Overlapping pair projectors on a graph of eight sites and nine bonds

Each site has d states, and Pᵢⱼ projects two sites on the pair state (i,j) = Σₖ|kk⟩/√d. Enclose the lowest eigenvalue E₀ of
  (a) H = −P₁₂ − 3P₂₃ − P₂₄ − 2P₃₅ − 2P₄₅ − 3P₄₆ − 2P₅₇ − 3P₅₈ − 3P₆₈, with d = 3
  (b) H = −P₁₂ − 2P₂₃ − 2P₂₄ − 2P₃₅ − 3P₄₅ − 2P₄₆ − 2P₅₇ − 3P₅₈ − 3P₆₈, with d = 4
  (c) H = −2P₁₂ − 2P₂₃ − 2P₂₄ − 2P₃₅ − 2P₄₅ − 2P₄₆ − 2P₅₇ − P₅₈ − 2P₆₈, with d = 4

Bounds, including intermediate ones, are rounded outwards (lower ones down, upper ones up). Percentages come from the rounded numbers as printed.

(a) Giving each term its own lowest eigenvalue, E₀ ≥ −20. Two projectors that share a site obey PP′P = P/d², so their ranges overlap by 1/d. Divide each bond's coupling into weights w for its two ends. Around one site, Σ wP is then at most the top eigenvalue of the Gram matrix with diagonal w and other entries √(ww′)/d. That matrix is diagonal plus rank one, so a number λ, no less than any w, is at least that eigenvalue if Σ w/(dλ − (d − 1)w) ≤ 1. Split −H into the left sides of
  P₁₂ + 2P₂₃ + P₂₄ ≤ 2.42, as 1/5.26 + 2/3.26 + 1/5.26 ≤ 0.9938
  P₂₃ + (1/2)P₃₅ ≤ 1.1, as 1/1.3 + 0.5/2.3 ≤ 0.9867
  (3/2)P₃₅ + 2P₄₅ + 2P₅₇ + 3P₅₈ ≤ 4.4, as 1.5/10.2 + 2/9.2 + 2/9.2 + 3/7.2 ≤ 0.9986
  3P₄₆ + 3P₆₈ ≤ 4, as 3/6 + 3/6 = 1
So E₀ ≥ −11.92.

For an upper bound, take 3a + 2b + c with a = (1,7)(2,3)(4,6)(5,8), b = (1,7)(2,3)(4,5)(6,8), c = (1,8)(2,3)(4,6)(5,7). Two such products, drawn together, form loops, and overlap by d^(loops − pairs). Pᵢⱼ multiplies that by 1 if i and j are an odd number of steps apart on a loop, by 1/d if an even number, and by 1/d² if on different loops. So
  ⟨a|H|a⟩ = −(9 + 11/9) = −92/9
  ⟨a|b⟩ = 1/3, ⟨a|H|b⟩ = −(1/3)(14 + 6/9) = −44/9
  ⟨a|c⟩ = 1/3, ⟨a|H|c⟩ = −(1/3)(11 + 9/9) = −4
  ⟨b|H|b⟩ = −(8 + 12/9) = −28/3
  ⟨b|c⟩ = 1/9, ⟨b|H|c⟩ = −(1/9)(16 + 4/9) = −148/81
  ⟨c|H|c⟩ = −(8 + 12/9) = −28/3
and ⟨H⟩ = [9·(−92/9) + 12·(−44/9) + 6·(−4) + 4·(−28/3) + 4·(−148/81) − 28/3]/[9 + 12·(1/3) + 6·(1/3) + 4 + 4·(1/9) + 1] = −2315/207 ≤ −11.1835.

Hence −11.92 ≤ E₀ ≤ −11.1835, a gap of 8.2% of the trial energy's depth below the spectrum's mean (at −20/9). Numerically (uncertified) E₀ ≈ −11.5149, so the lower bound has 55% of the slack.

(b) Term by term, E₀ ≥ −20. Split −H into the left sides of
  P₁₂ + 2P₂₃ + (3/2)P₂₄ ≤ 2.41, as 1/6.64 + 2/3.64 + 1.5/5.14 ≤ 0.9919
  (1/2)P₂₄ + (1/2)P₄₅ + (1/2)P₄₆ ≤ 0.75, as 0.5/1.5 + 0.5/1.5 + 0.5/1.5 = 1
  2P₃₅ + (5/2)P₄₅ + 2P₅₇ + 2P₅₈ ≤ 3.75, as 2/9 + 2.5/7.5 + 2/9 + 2/9 = 1
  (3/2)P₄₆ + 2P₆₈ ≤ 2.25, as 1.5/4.5 + 2/3 = 1
  P₅₈ + P₆₈ ≤ 1.25, as 1/2 + 1/2 = 1
So E₀ ≥ −10.41.

For an upper bound, take 2a + b + c with a = (1,7)(2,3)(4,5)(6,8), b = (1,7)(2,3)(4,6)(5,8), c = (1,7)(2,4)(3,5)(6,8). So
  ⟨a|H|a⟩ = −(8 + 12/16) = −35/4
  ⟨a|b⟩ = 1/4, ⟨a|H|b⟩ = −(1/4)(13 + 7/16) = −215/64
  ⟨a|c⟩ = 1/4, ⟨a|H|c⟩ = −(1/4)(12 + 8/16) = −25/8
  ⟨b|H|b⟩ = −(7 + 13/16) = −125/16
  ⟨b|c⟩ = 1/16, ⟨b|H|c⟩ = −(1/16)(17 + 3/16) = −275/256
  ⟨c|H|c⟩ = −(7 + 13/16) = −125/16
and ⟨H⟩ = [4·(−35/4) + 4·(−215/64) + 4·(−25/8) − 125/16 + 2·(−275/256) − 125/16]/[4 + 4·(1/4) + 4·(1/4) + 1 + 2·(1/16) + 1] = −155/16 = −9.6875.

Hence −10.41 ≤ E₀ ≤ −9.6875, a gap of 8.6% of the trial energy's depth below the spectrum's mean (at −5/4).

(c) Term by term, E₀ ≥ −17. Split −H into the left sides of
  2P₁₂ + 2P₂₃ + 2P₂₄ ≤ 3, as 2/6 + 2/6 + 2/6 = 1
  2P₃₅ + 2P₄₅ + 2P₅₇ + P₅₈ ≤ 3.18, as 2/6.72 + 2/6.72 + 2/6.72 + 1/9.72 ≤ 0.9958
  2P₄₆ + 2P₆₈ ≤ 2.5, as 2/4 + 2/4 = 1
So E₀ ≥ −8.68.

For an upper bound, take a + b + c with a = (1,2)(3,4)(5,7)(6,8), b = (1,2)(3,5)(4,7)(6,8), c = (1,2)(3,7)(4,5)(6,8). So
  ⟨a|H|a⟩ = −(6 + 11/16) = −107/16
  ⟨a|b⟩ = 1/4, ⟨a|H|b⟩ = −(1/4)(8 + 2/4 + 7/16) = −143/64
  ⟨a|c⟩ = 1/4, ⟨a|H|c⟩ = −(1/4)(8 + 2/4 + 7/16) = −143/64
  ⟨b|H|b⟩ = −(6 + 11/16) = −107/16
  ⟨b|c⟩ = 1/4, ⟨b|H|c⟩ = −(1/4)(8 + 2/4 + 7/16) = −143/64
  ⟨c|H|c⟩ = −(6 + 11/16) = −107/16
and ⟨H⟩ = [−107/16 + 2·(−143/64) + 2·(−143/64) − 107/16 + 2·(−143/64) − 107/16]/[1 + 2·(1/4) + 2·(1/4) + 1 + 2·(1/4) + 1] = −119/16 = −7.4375.

Hence −8.68 ≤ E₀ ≤ −7.4375, a gap of 19% of the trial energy's depth below the spectrum's mean (at −17/16).